Temple and Schur bounds for Ni₆ as a ring of 6

All 6 sites are Ni²⁺ (s = 1). H = Σ J Sᵢ·Sⱼ over 6 bonds (model values, cm⁻¹):
J = 10 on 1–2, 1–6, 2–3, 5–6
J = 8 on 3–4, 4–5
Bound E(S), the lowest energy of total spin S, and find the ground state's spin.

Bounds are rounded outwards (lower ones down, upper ones up), and the squared elements w and the terms of Schur's sum are rounded up. Errors and differences come from the printed numbers.

With S(…) summing spins, H is H₀ = 10 S(1,5)·S₆ + 8 S(2,4)·S₃ plus V = 10 S₁·S₂ + 2 S₂·S₃ + 8 S₄·S₅. If S(1,5), S(1,5,6), S(2,4) and S(2,3,4) have spins a, b, c and d, H₀ has Kambe's levels ε = −5 a(a+1) + 5 b(b+1) − 4 c(c+1) + 4 d(d+1) − 18. Piece by piece,
  2 S₂·S(1,3) ≥ −2×1×(2 + 1) = −6
  8 S₁·S₂ ≥ −8×1×(1 + 1) = −16
  8 S₄·S₅ ≥ −8×1×(1 + 1) = −16
Pairs in several pieces get their full J: 8 + 2 = 10 on 1–2. So V ≥ −6 − 16 − 16 = −38.

By Weyl, a sector's nth level is at least its nth ε − 38; ρ is this bound for n = 2. Its first Kambe state has ⟨H⟩ = η ≥ E, where each bond of V adds J × projection factors × the dot product of the groups it joins. V's squared elements w to other states follow from 6j symbols, and only nonzero ones are listed. Temple gives E ≥ η − Σw/(ρ − η) if η < ρ. The Schur complement gives E ≥ L if L < ρ and Σ w/(ε − 38 − L) ≤ η − L.

S = 0, 15 multiplets: (a, b, c, d) = (2, 1, 2, 1) at ε = −54, (2, 1, 1, 1) at −38, (1, 0, 1, 0) at −36, (1, 1, 2, 1) at −34, …
  η = −54 + 10×(3/4)×(3/4)×(−2) + 2×(1/2)×(−3) + 8×(3/4)×(3/4)×(−2) = −77.25, and ρ = −76.
  To (2, 1, 1, 1) at −38: w = (3×10 − 4×2 − 3×8)²×5/192 < 0.1042
  To (1, 0, 1, 0) at −36: w = (10 + 8)²×25/108 = 75
  To (1, 1, 2, 1) at −34: w = (10 − 8)²×15/64 = 0.9375
  To (1, 1, 1, 1) at −18: w = (10 + 8)²×25/576 < 14.07
  To (2, 2, 2, 2) at −18: w = (10 + 8)²×27/320 < 27.34
  To (2, 2, 1, 2) at −2: w = (10 − 8)²×1/320 = 0.0125
  To (1, 2, 2, 2) at 2: w = (10 − 8)²×1/320 = 0.0125
  To (1, 2, 1, 2) at 18: w = (10 + 8)²×1/8640 = 0.0375
  Temple: E ≥ −77.25 − 117.5142/1.25 ≥ −171.27, worse than Weyl's −92.
  Schur: L = −85.36 works, as 0.1042/9.36 + 75/11.36 + 0.9375/13.36 + 14.07/29.36 + 27.34/29.36 + 0.0125/45.36 + 0.0125/49.36 + 0.0375/65.36 ≤ 0.012 + 6.603 + 0.071 + 0.48 + 0.932 + 0.001 + 0.001 + 0.001 = 8.101 ≤ 8.11.

S = 1, 36 multiplets: (a, b, c, d) = (2, 1, 2, 1) at ε = −54, (2, 1, 1, 0) at −46, (1, 0, 2, 1) at −44, (2, 1, 1, 1) at −38, …
  η = −54 + 10×(3/4)×(3/4)×(−1) + 2×(1/2)×(−3) + 8×(3/4)×(3/4)×(−1) = −67.125, and ρ = −84.
  To (2, 1, 1, 0) at −46: w = (10 − 8)²×5/16 = 1.25
  To (1, 0, 2, 1) at −44: w = (10 − 8)²×5/16 = 1.25
  To (2, 1, 1, 1) at −38: w = (3×10 − 8×2 − 3×8)²×5/768 < 0.6511
  To (2, 1, 2, 2) at −38: w = (10 + 8)²×27/256 < 34.18
  To (1, 1, 2, 1) at −34: w = (10 − 8)²×15/256 < 0.2344
  To (2, 2, 2, 1) at −34: w = (10 + 8)²×27/256 < 34.18
  To (1, 0, 1, 1) at −28: w = (10 + 8)²×25/432 = 18.75
  To (1, 1, 1, 0) at −26: w = (10 + 8)²×25/432 = 18.75
  To (2, 1, 1, 2) at −22: w = (10 − 8)²×1/256 < 0.01563
  To (1, 1, 1, 1) at −18: w = (10 + 8)²×25/2304 < 3.516
  To (1, 1, 2, 2) at −18: w = (10 − 8)²×5/256 < 0.07813
  To (2, 2, 1, 1) at −18: w = (10 − 8)²×5/256 < 0.07813
  To (2, 2, 2, 2) at −18: w = (10 + 8)²×81/1280 < 20.51
  To (1, 2, 2, 1) at −14: w = (10 − 8)²×1/256 < 0.01563
  To (1, 1, 1, 2) at −2: w = (10 + 8)²×5/6912 < 0.2344
  To (2, 2, 1, 2) at −2: w = (10 − 8)²×3/1280 = 0.009375
  To (1, 2, 1, 1) at 2: w = (10 + 8)²×5/6912 < 0.2344
  To (1, 2, 2, 2) at 2: w = (10 − 8)²×3/1280 = 0.009375
  To (1, 2, 1, 2) at 18: w = (10 + 8)²×1/11520 < 0.02813
  Temple fails, as η ≥ ρ.
  Schur: L = −84.19 works, as 1.25/0.19 + 1.25/2.19 + 0.6511/8.19 + 34.18/8.19 + 0.2344/12.19 + 34.18/12.19 + 18.75/18.19 + 18.75/20.19 + 0.01563/24.19 + 3.516/28.19 + 0.07813/28.19 + 0.07813/28.19 + 20.51/28.19 + 0.01563/32.19 + 0.2344/44.19 + 0.009375/44.19 + 0.2344/48.19 + 0.009375/48.19 + 0.02813/64.19 ≤ 6.579 + 0.571 + 0.08 + 4.174 + 0.02 + 2.804 + 1.031 + 0.929 + 0.001 + 0.125 + 0.003 + 0.003 + 0.728 + 0.001 + 0.006 + 0.001 + 0.005 + 0.001 + 0.001 = 17.063 ≤ 17.065.

S = 2, 40 multiplets: (a, b, c, d) = (2, 1, 2, 1) at ε = −54, (2, 1, 1, 1) at −38, (2, 1, 2, 2) at −38, (1, 1, 2, 1) at −34, …
  η = −54 + 10×(3/4)×(3/4) + 2×(1/2)×(−3) + 8×(3/4)×(3/4) = −46.875, and ρ = −76.
  To (2, 1, 1, 1) at −38: w = (3×10 + 8×2 − 3×8)²×5/768 < 3.152
  To (2, 1, 2, 2) at −38: w = (10 + 8)²×243/1280 < 61.51
  To (1, 1, 2, 1) at −34: w = (10 − 8)²×15/256 < 0.2344
  To (2, 2, 2, 1) at −34: w = (10 + 8)²×243/1280 < 61.51
  To (1, 0, 2, 2) at −28: w = (10 − 8)²×1/16 = 0.25
  To (2, 2, 1, 0) at −26: w = (10 − 8)²×1/16 = 0.25
  To (2, 1, 1, 2) at −22: w = (10 − 8)²×9/1280 < 0.02813
  To (1, 1, 1, 1) at −18: w = (10 + 8)²×25/2304 < 3.516
  To (1, 1, 2, 2) at −18: w = (10 − 8)²×9/256 < 0.1407
  To (2, 2, 1, 1) at −18: w = (10 − 8)²×9/256 < 0.1407
  To (2, 2, 2, 2) at −18: w = (10 + 8)²×189/6400 < 9.569
  To (1, 2, 2, 1) at −14: w = (10 − 8)²×9/1280 < 0.02813
  To (1, 0, 1, 2) at −12: w = (10 + 8)²×1/432 = 0.75
  To (1, 2, 1, 0) at −6: w = (10 + 8)²×1/432 = 0.75
  To (1, 1, 1, 2) at −2: w = (10 + 8)²×1/768 < 0.4219
  To (2, 2, 1, 2) at −2: w = (10 − 8)²×7/6400 = 0.004375
  To (1, 2, 1, 1) at 2: w = (10 + 8)²×1/768 < 0.4219
  To (1, 2, 2, 2) at 2: w = (10 − 8)²×7/6400 = 0.004375
  To (1, 2, 1, 2) at 18: w = (10 + 8)²×7/172800 < 0.01313
  Temple fails, as η ≥ ρ.
  Schur: L = −78.9 works, as 3.152/2.9 + 61.51/2.9 + 0.2344/6.9 + 61.51/6.9 + 0.25/12.9 + 0.25/14.9 + 0.02813/18.9 + 3.516/22.9 + 0.1407/22.9 + 0.1407/22.9 + 9.569/22.9 + 0.02813/26.9 + 0.75/28.9 + 0.75/34.9 + 0.4219/38.9 + 0.004375/38.9 + 0.4219/42.9 + 0.004375/42.9 + 0.01313/58.9 ≤ 1.087 + 21.211 + 0.034 + 8.915 + 0.02 + 0.017 + 0.002 + 0.154 + 0.007 + 0.007 + 0.418 + 0.002 + 0.026 + 0.022 + 0.011 + 0.001 + 0.01 + 0.001 + 0.001 = 31.946 ≤ 32.025.

S = 3, 29 multiplets: (a, b, c, d) = (2, 1, 2, 2) at ε = −38, (2, 2, 2, 1) at −34, (2, 1, 1, 2) at −22, (1, 1, 2, 2) at −18, …
  η = −38 + 10×(3/4)×(5/12)×2 + 2×(1/2)×(−1) + 8×(5/12)×(3/4)×2 = −27.75, and ρ = −72.
  To (2, 2, 2, 1) at −34: w = (10 + 8)²×81/1600 < 16.41
  To (2, 1, 1, 2) at −22: w = (10 + 4×2 − 8)²×3/64 = 4.6875
  To (1, 1, 2, 2) at −18: w = (10 − 8)²×125/1728 < 0.2894
  To (2, 2, 1, 1) at −18: w = (10 − 8)²×27/320 = 0.3375
  To (2, 2, 2, 2) at −18: w = (10 + 8)²×5/32 = 50.625
  To (2, 1, 2, 3) at −14: w = (10 + 8)²×1/8 = 40.5
  To (1, 2, 2, 1) at −14: w = (10 − 8)²×3/1600 = 0.0075
  To (1, 0, 2, 3) at −4: w = (10 − 8)²×5/108 < 0.1852
  To (1, 1, 1, 2) at −2: w = (10 + 8)²×5/576 = 2.8125
  To (2, 2, 1, 2) at −2: w = (10 − 8)²×3/160 = 0.075
  To (1, 2, 1, 1) at 2: w = (10 + 8)²×1/320 = 1.0125
  To (1, 2, 2, 2) at 2: w = (10 − 8)²×5/864 < 0.02315
  To (1, 1, 2, 3) at 6: w = (10 − 8)²×5/216 < 0.0926
  To (2, 2, 2, 3) at 6: w = (10 + 8)²×3/200 = 4.86
  To (1, 2, 1, 2) at 18: w = (10 + 8)²×1/1440 = 0.225
  To (1, 2, 2, 3) at 26: w = (10 − 8)²×1/1800 < 0.002223
  Temple fails, as η ≥ ρ.
  Schur: L = −72.43 works, as 16.41/0.43 + 4.6875/12.43 + 0.2894/16.43 + 0.3375/16.43 + 50.625/16.43 + 40.5/20.43 + 0.0075/20.43 + 0.1852/30.43 + 2.8125/32.43 + 0.075/32.43 + 1.0125/36.43 + 0.02315/36.43 + 0.0926/40.43 + 4.86/40.43 + 0.225/52.43 + 0.002223/60.43 ≤ 38.163 + 0.378 + 0.018 + 0.021 + 3.082 + 1.983 + 0.001 + 0.007 + 0.087 + 0.003 + 0.028 + 0.001 + 0.003 + 0.121 + 0.005 + 0.001 = 43.902 ≤ 44.68.

Diagonalization certifies −80.4508 ≤ E(0) ≤ −80.4507. Errors from that upper end, relative to η − E ≈ −77.25 + 80.4507 = 3.2007, with Schur and Ritz keeping the lowest Kambe states exactly:
  Weyl: ≥ −92 (361%)
  Temple: ≥ −171.27 (2837%)
  1 state: ≥ −85.36 (153%), ≤ −77.25 (100%)
  2 states: ≥ −85.36 (153%), ≤ −77.25 (100%)
  3 states: ≥ −81.56 (35%), ≤ −79.08 (43%)
  5 states: ≥ −81.26 (25%), ≤ −79.15 (41%)
  9 states: ≥ −80.532 (2.5%), ≤ −80.33 (3.8%)
  14 states: ≥ −80.4518 (0.034%), ≤ −80.4460 (0.15%)
Second-order perturbation theory, −77.25 − 0.1042/16 − 75/18 − 0.9375/20 − 14.07/36 − 27.34/36 − 0.0125/52 − 0.0125/56 − 0.0375/72 ≈ −82.62, is too low by 68% of η − E.

For other spins Weyl gives E(4) ≥ −56 from (2, 2, 2, 2), E(5) ≥ −32 from (2, 2, 2, 3), E(6) ≥ −2 from (2, 3, 2, 3). That leaves S = 0 and 1 open. With every sector diagonalized, E(0) ≤ −80.4507 and any other spin has E ≥ −73.842, so 0 is lowest, by at least 6.6087 cm⁻¹.